Rydberg blockade on a 26-site patch of the maple-leaf lattice, at detuning Δ = 2

26 atoms sit on a triangular grid of spacing 1 (dots are empty):
 .   .   1   2   .   .
   3   4   5   .   6   7
 .   .   8   9  10  11
  12  13  14  15  16   .
17  18  19   .  20  21
   .  22  23   .  24   .
 .  25  26   .   .   .
A radius of 1.3 blockades 48 pairs. No such pair may be doubly excited. In units of half the Rabi frequency, H = −Σ σˣᵢ − Δk on the allowed configurations, where k counts excited atoms and Δ = 2. Bound the lowest energy E₀.

Bounds, including those on Hψ/ψ, ⟨k⟩ and the cliques' levels, are rounded outwards (lower ones down, upper ones up) unless marked ≈. Widths come from the printed bounds.

Keeping the blockade only inside the cliques {1,2,5}, {3,4}, {6,7,11}, {8,9,14}, {10,15,16}, {12,17,18}, {13}, {19,22,23}, {20,21,24}, {25,26} enlarges the space, which can only lower the energy. Each clique is then a superatom whose drive grows as √size, with lowest level −(2 + √(4 + 4×3))/2 = −3, −(2 + √(4 + 4×2))/2 > −2.733 and −(2 + √(4 + 4×1))/2 > −2.415, so E₀ ≥ −7×3 − 2×2.733 − 2.415 = −28.881.

Off-diagonal elements are ≤ 0, so E₀ ≥ min Hψ/ψ for any ψ > 0 (Barta). The N(k) configurations with k excitations leave at most F(k) atoms free to be excited. Take ψ = 1.08ᵏ. Then Hψ/ψ (last column) is lowest for an excited set that leaves the most free:
k | N | such a set | its free atoms | F | −k/1.08 − 2k − 1.08F ≥
0 | 1 | {} | {1…26} | 26 | −28.08
1 | 26 | {3} | {1,2,5…26} | 24 | −28.85
2 | 277 | {1,3} | {6…26} | 21 | −28.54
3 | 1576 | {3,23,25} | {1,2,5…18,20,21,24} | 19 | −29.3
4 | 5234 | {1,3,23,25} | {6…18,20,21,24} | 16 | −28.99
5 | 10,422 | {1,3,7,23,25} | {8,9,10,12…18,20,21,24} | 13 | −28.67
6 | 12,300 | {1,3,7,17,23,25} | {8,9,10,13,14,15,16,20,21,24} | 10 | −28.36
7 | 8196 | {1,3,6,16,23,24,25} | {8,9,12,13,14,17,18} | 7 | −28.05
8 | 2776 | {1,3,6,9,13,16,17,24} | {22,23,25,26} | 4 | −27.73
9 | 374 | {1,3,9,13,16,17,23,24,25} | {6,7} | 2 | −28.5
10 | 6 | {1,3,6,9,13,16,17,23,24,25} | {} | 0 | −29.26
So this ψ gives E₀ ≥ −29.30. From above, ψ = 1.4ᵏ weights the rows by N×1.96ᵏ ≈ 1, 51.0, 1064, 11,867, 77,243, 301,461, 697,335, 910,740, 604,600, 159,653, 5020. The unrounded weights give ⟨k⟩ ≥ 6.766, so E₀ ≤ −(2 + 2/1.4)⟨k⟩ ≤ −23.19.

Now let ψ be any function of k. Barta gives E₀ ≥ −28.2 if every ratio r(k) = ψ(k+1)/ψ(k) has F(k)r(k) ≤ 28.2 − 2k − k/r(k−1). Rounding each down:
  r(0) = 28.2/26 → 1.084
  r(1) = (28.2 − 2 − 1/1.084)/24 → 1.053
  r(2) = (28.2 − 4 − 2/1.053)/21 → 1.061
  r(3) = (28.2 − 6 − 3/1.061)/19 → 1.019
  r(4) = (28.2 − 8 − 4/1.019)/16 → 1.017
  r(5) = (28.2 − 10 − 5/1.017)/13 → 1.021
  r(6) = (28.2 − 12 − 6/1.021)/10 → 1.032
  r(7) = (28.2 − 14 − 7/1.032)/7 → 1.059
  r(8) = (28.2 − 16 − 8/1.059)/4 → 1.161
  r(9) = (28.2 − 18 − 9/1.161)/2 → 1.224
and finally 28.2 − 20 − 10/1.224 ≈ 0.030 ≥ 0. This is a tridiagonal eigenproblem with squared off-diagonals (k+1)F(k) = 26, 48, 63, 76, 80, 78, 70, 56, 36, 20. Rayleigh's upper bound replaces F(k) by its mean (k+1)N(k+1)/N(k), giving 26, 2²×277/26 ≈ 42.6, 3²×1576/277 ≈ 51.2, 4²×5234/1576 ≈ 53.1, 5²×10422/5234 ≈ 49.8, 6²×12300/10422 ≈ 42.5, 7²×8196/12300 ≈ 32.7, 8²×2776/8196 ≈ 21.7, 9²×374/2776 ≈ 10.9, 10²×6/374 ≈ 1.60.

Barta's and Rayleigh's bounds, each optimized separately, with parameters counted after symmetry and widths relative to the 5.0656 that driving provably gains below −20:
  ψ(k), from the two tridiagonal eigenvalues (10 parameters): [−28.1956, −23.2912], 96.8%
  a factor per excited atom (26 parameters, 0.6 s): [−27.4755, −25.0260], 48%
  × a function of k (35 parameters, 1 s): [−26.9258, −25.0283], 37%
  × a factor per free atom (55 parameters, 14 s): [−25.4653, −25.0610], 8.0%
  × pair factors at distance 2 in the blockade graph (107 parameters, 89 s): [−25.2933, −25.0617], 4.6%
  eigenvector (all 41,188 configurations, 0.2 s): [−25.0657, −25.0656]

With 107 parameters, the ψ found by minimizing ⟨H⟩ has min Hψ/ψ ≈ −33.35, while Barta's best ψ has ⟨H⟩ ≈ −24.90.

Eigenvectors also give E₀ ≥ −23.0889 at Δ = 1.75 and −27.1358 at 2.25. By concavity in Δ, the ground state's ⟨k⟩ lies between 4(25.0656 − 23.0889) = 7.9068 and 4(27.1358 − 25.0656) = 8.2808.